The Hartree–Fock weight in the methyl anion, from energy moments

The methyl anion, CH₃⁻, has three equal bonds from C, spaced evenly about the z axis at the polar angle ∠HCz, one of them in the yz plane. It has C–H = 1.14 Å and ∠HCz = 62°. Ĥ is the Coulomb Hamiltonian of 8 electrons (2 more are frozen) in 7 orbitals: 2a₁² 1e⁴ 3a₁² of Hartree–Fock (RHF) in aug-cc-pVDZ, and the 3 virtual combinations closest to the STO-3G space. Its rounded integrals define a finite-basis problem, not the continuum one. Energies are in mEh, with totals counted from E(RHF) = −39.508 Eh. The Fock levels are 2a₁ −615 (54% on C), 1e −234 (54% on H), 3a₁ −46 (94% on C), 2e 873 (54% on C) and 4a₁ 942 (52% on C). Percentages are uncertified weights of orbitals on sets of like atoms and, below, of vectors in excitations i → a of the RHF determinant (only the largest are listed).

ψ is the lowest of 260 ¹A′ states (in Cs), with energy E₀. Bound w = |⟨Φ|ψ⟩|², for the RHF determinant Φ, from its Lanczos coefficients a_k (diagonal) and b_k, which encode its energy moments, and a sharp floor under the second level. Bounds are rounded outwards. Widths are taken from the printed bounds; other table entries, intermediate steps and diagnostics use unrounded values.

As exceptions, (V/D)², the share of the variance and the share of the slack come from the printed numbers.

The second ¹A′ level (93% 3a₁ → 2e), rounded down, is β = 501. A verified Cholesky factorization of Ĥ − β plus a rank-one term proves that only ψ lies below it (this step needs the whole matrix, and is not timed below). So w is Φ's whole weight below 501. These are the heaviest excitations in ψ, each with the norm V and mean energy D of its part of ĤΦ, and the first-order weight (V/D)² (all uncertified):
excitation | coupling V | energy D | (V/D)² | weight in ψ
1e² → 2e² | 187 | 1586 | 0.014 | 0.014
2a₁ 1e → 2e 4a₁ | 158 | 2087 | 0.0057 | 0.0070
1e² → 2e 4a₁ | 67 | 1546 | 0.0019 | 0.0022
1e 3a₁ → 2e 4a₁ | 65 | 1482 | 0.0019 | 0.0018
1e² → 4a₁² | 69 | 1660 | 0.0017 | 0.0017

Their V² make up 77% of the variance, b₁² = 308.56². With a₁ = 0, Cantelli's inequality gives w ≥ 501²/(501² + 308.56²) ≈ 0.724. Next, a₂ = 1772.88, so the Ritz values are 886.44 ∓ √(886.44² + 308.56²) = −52.17 and 1825.05. As E₀ is below the first, averaging (Ĥ − 1825.05)² in Φ gives w ≤ (308.56² + 1825.05²)/1877.22² ≈ 0.973 (Gauss). For the other side, the pivots of the Lanczos matrix minus β start from d₁ = −501, with d₂ = 1772.88 − 501 + 308.56²/501 = 1461.9. Closing the chain with a* = β + b₂²/d₂ = 501 + 547.40²/1461.9 = 706.0 makes β an eigenvalue, with the levels −65.7, 501 and 2043.5 (Gauss–Radau) and the lowest eigenvector (1, −0.2128, 0.1509). No spectrum with these moments has less weight below β (Chebyshev–Markov–Stieltjes), so w ≥ 1/(1 + 0.2128² + 0.1509²) ≈ 0.936.

Repeating this for 6 steps (0.4 ms to find a_k and b_k), the lowest levels also enclose E₀ (Lehmann, Ritz). The last column uses the uncertified w = 0.96651:
k | a_k | b_k | d_k | a* | E₀ ≥ | E₀ ≤ | w ≥ | w ≤ | width/(1 − w)
1 | 0 | 309 | −501 | 311 | −190.1 | 0 | 0.724 | 1 | 8.2
2 | 1773 | 547 | 1462 | 706 | −65.7 | −52.1 | 0.936 | 0.973 | 1.1
3 | 2742 | 999 | 2036 | 991 | −57.1 | −55.3 | 0.9615 | 0.9678 | 0.19
4 | 3017 | 1029 | 2026 | 1023 | −56.02 | −55.76 | 0.9656 | 0.9668 | 0.036
5 | 3682 | 1223 | 2659 | 1064 | −55.848 | −55.812 | 0.96639 | 0.96657 | 0.0054
6 | 2777 | 1095 | 1713 | 1201 | −55.8289 | −55.8224 | 0.966490 | 0.966529 | 0.0012

At k = 3, 80% of the slack is in the lower bound, whose spectrum puts 0.0099 at 501. The true second level has no weight, and the heaviest excited levels have 0.0049 at 1227 (61% 1e 3a₁ → 2e²), 0.0070 at 1409 (32% 1e² → 2e 4a₁) and 0.0036 at 1446 (29% 3a₁² → 4a₁²), uncertified. Lowering β to 223 or 56 would leave w ≥ 0.948 or 0.879. Knowing E₀ = −55.83 would give Eckart's w ≥ 501/556.83 ≈ 0.899, and Gordon's w ≤ 1/(1 + (55.83/308.56)²) ≈ 0.969, and then [0.9621, 0.9668] at k = 2, [0.96591, 0.96655] at k = 3 and [0.966437, 0.966522] at k = 4.

Varying ∠HCz, with new orbitals each time:
∠HCz | b₁ | a₂ | b₂ | β | w ≥ (Cantelli) | w at k = 2 | w later | heaviest excitation
55° | 312 | 1777 | 577 | 505 | 0.723 | [0.932, 0.972] | [0.9639, 0.9654] at k = 4 | 1.5% 1e² → 2e²
62° | 309 | 1773 | 547 | 501 | 0.724 | [0.936, 0.973] | [0.9656, 0.9668] at k = 4 | 1.4% 1e² → 2e²
75° | 306 | 1769 | 515 | 468 | 0.700 | [0.937, 0.973] | [0.96698, 0.96783] at k = 4 | 1.2% 1e² → 2e²
85° | 306 | 1775 | 507 | 417 | 0.650 | [0.932, 0.973] | [0.96729, 0.96821] at k = 4 | 1.2% 1e² → 2e²

So w rises at each step up to 75°.